Gap of a valence-bond solid of spins 3/2 and 2

An infinite chain repeats the sites A, B, C, D, E, of spins 3/2, 3/2, 3/2, 3/2, 2. H = Σhᵢ has 2P(3) on AB, P(2) + P(3) on BC, 3P(3) on CD, P(5/2) + P(7/2) on DE and P(5/2) + P(7/2) on EA, where P(J) projects two neighbours on total spin J. Bound the bulk gap Δ.

All bounds are rounded outwards (lower ones down, upper ones up). The percentage width comes from the printed bounds, as does the percentage after “at least”, which is rounded down.

The ground state Ω has n = 1, 2, 1, 2, 2 spin-½ singlets on AB, BC, CD, DE, EA, which caps J at 2, 1, 2, 3/2, 3/2, and is unique by the AKLT argument. With x = Sᵢ·Sᵢ₊₁:
AB: J = 0, 1, 2, 3 has x = −15/4, −11/4, −3/4, 9/4, so h = (4x + 15)(4x + 11)(4x + 3)/2880
BC: J = 0, 1, 2, 3 has x = −15/4, −11/4, −3/4, 9/4, so h = −(4x + 15)(4x + 11)(x − 3)/360
CD: J = 0, 1, 2, 3 has x = −15/4, −11/4, −3/4, 9/4, so h = (4x + 15)(4x + 11)(4x + 3)/1920
DE, EA: J = 1/2, 3/2, 5/2, 7/2 has x = −9/2, −3, −1/2, 3, so h = −(2x + 9)(x + 3)(x − 4)/90

Upper bounds. The single mode ΣuᵢSᵢᶻΩ is orthogonal to Ω. Sᵢᶻ raises a bond's total spin J by at most 1, so the bond costs K|uᵢ − uᵢ₊₁|², with K the product of the top J's probability, the mean squared matrix element and the first penalty. Correlations are ⟨SᵢᶻSⱼᶻ⟩ = (Sᵢ+1)(Sⱼ+1)/3 times −n/(n+2) for each bond between.
bond | J: probability | squared element | K | −n/(n+2)
AB | 0: 1/6, 1: 5/12, 2: 5/12 | 2 → 3: 7/20 | 7/24 | −1/3
BC | 0: 3/8, 1: 5/8 | 1 → 2: 2/3 | 5/12 | −1/2
CD | 0: 1/6, 1: 5/12, 2: 5/12 | 2 → 3: 7/20 | 7/16 | −1/3
DE | 1/2: 1/2, 3/2: 1/2 | 3/2 → 5/2: 7/10 | 7/20 | −1/2
EA | 1/2: 1/2, 3/2: 1/2 | 3/2 → 5/2: 7/10 | 7/20 | −1/2
For uᵢ = (−1)ⁱ a cell has energy 443/60 and squared norm 5114/213, so Δ ≤ 0.308. Multiplying uᵢ by 1, 2, 1, 1, 4 on A, B, C, D, E changes these to 205/8 and 26357/284, so Δ ≤ 0.277. Optimizing a plane wave that alters Ω's matrix-product tensors on 1, 2, 3 sites (20, 81, 304 parameters, 0.2 s) gives Δ ≤ 0.276, 0.246, 0.243 at a phase per cell of π. On 2 sites, waves with Sᶻ = 0, 1, 2 give 0.246, 0.246, 0.665.

On three sites the penalized spins of the two bonds overlap by 6j symbols. The lowest sectors of h₁ + h₂ with several states in which both bonds can be penalized:
sites | total spin | bond spins | overlaps | least nonzero level
ABC | 3/2 | 3 × 2,3 | [[√35/20,1/20]] | (E − 1)(50E² − 150E + 91) = 0, E = (15 − √43)/10
ABC | 5/2 | 3 × 2,3 | [[√10/5,1/5]] | (E − 1)(25E² − 75E + 28) = 0, E = (15 − √113)/10
ABC | 7/2 | 3 × 2,3 | [[√3/2,1/2]] | 1
BCD | 3/2 | 2,3 × 3 | [[√35/20], [1/20]] | (E − 1)(100E² − 400E + 273) = 0, E = (20 − √127)/10
BCD | 5/2 | 2,3 × 3 | [[√10/5], [1/5]] | (E − 1)(25E² − 100E + 42) = 0, E = (10 − √58)/5
BCD | 7/2 | 2,3 × 3 | [[√3/2], [1/2]] | 1
CDE | 1 | 3 × 5/2 | [[√2/10]] | 50E² − 200E + 147 = 0, E = (20 − √106)/10
CDE | 2 | 3 × 5/2,7/2 | [[3√21/35,√7/35]] | (E − 1)(25E² − 100E + 63) = 0, E = (10 − √37)/5
CDE | 3 | 3 × 5/2,7/2 | [[9√7/35,√70/35]] | 2/5
DEA | 1 | 5/2 × 5/2 | [[3/10]] | 7/10
DEA | 2 | 5/2,7/2 × 5/2,7/2 | [[47/70,4√3/35], [4√3/35,1/35]] | (50E² − 65E + 14)(50E² − 135E + 84) = 0, E = (13 − √57)/20
DEA | 3 | 5/2,7/2 × 5/2,7/2 | [[23/35,6√10/35], [6√10/35,1/7]] | 4/5
EAB | 1 | 5/2 × 3 | [[√2/10]] | 25E² − 75E + 49 = 0, E = (15 − √29)/10
EAB | 2 | 5/2,7/2 × 3 | [[3√21/35], [√7/35]] | (E − 1)(25E² − 75E + 42) = 0, E = (15 − √57)/10
EAB | 3 | 5/2,7/2 × 3 | [[9√7/35], [√70/35]] | (E − 1)(25E² − 75E + 24) = 0, E = (15 − √129)/10
Over all sectors, listed or not, the nonzero levels are at least 0.4369 on ABC; 0.4768 on BCD; 2/5 on CDE; 0.2725 on DEA; 0.3642 on EAB. As H² ≥ Σ(hᵢ + hᵢ₊₁)² − Σhᵢ², and h² is at most its largest weight times h, H² ≥ γH holds with γ, set by CD, equal to 0.4768 + 2/5 − 3, which is not positive.

Lower bounds. Let εₘ be the least nonzero level of m consecutive terms with open ends. Terms more than 1 apart commute, so their products are ≥ 0, and ‖h‖ ≤ 3. Squaring the block and adding its translates, as Knabe did, then gives Δ ≥ (mεₘ − 3)/(m − 1), which no length below makes positive. More flexibly, a semidefinite program makes Σᵢⱼhᵢhⱼ/(m − |i − j|) − γΣhᵢ/m + Y⊗1 − 1⊗Y ≥ 0 on the block, where Y acts on the excited states of m − 1 terms, within each total spin. Over all translates Y cancels and only distant products are missing, so H² ≥ γH and Δ ≥ γ.
m | largest matrix | εₘ ≥ | its total spin and sites | unknowns in Y | γ | seconds
2 | 4 | 0.2725 | 2, DEA | 8 | fails (≈ −0.53) | 0.06
3 | 12 | 0.2717 | 3/2, DEAB | 95 | 0.129 | 0.3
4 | 40 | 0.2606 | 3, CDEAB | 1128 | 0.232 | 2
5 | 160 | 0.2687 | 5/2, DEABCD | – | not run | 0.3

What mattered at m = 4. Each version of that inequality is limited by a worst block state (uncertified), whose products at distance 0, 1, … add up to about the best γ, in units of its energy. With Y = 0 it has 7, 43, 40, 10% of its energy on successive terms, whereas Y forces equal shares, on average over where the block starts.
version | % of its energy in the leading parts of h | products by distance | γ
Y = 0 | DE(5/2): 41, EA(5/2): 38, AB(3): 10, CD(3): 7, the rest: 4 | 1.250, −1.396, 0.136, 0.001 | none
no products beyond distance 1 | EA(5/2): 27, DE(5/2): 27, BC(2): 18, AB(3): 14, the rest: 14 | 1.338, −1.386 | none
full | EA(5/2): 35, DE(5/2): 33, BC(2): 14, AB(3): 10, the rest: 8 | 1.228, −1.117, 0.117, 0.005 | 0.232

So 0.232 ≤ Δ ≤ 0.243, a width of 4.5% of the upper bound. The bound from the best explicit u above is too high by at least 13%.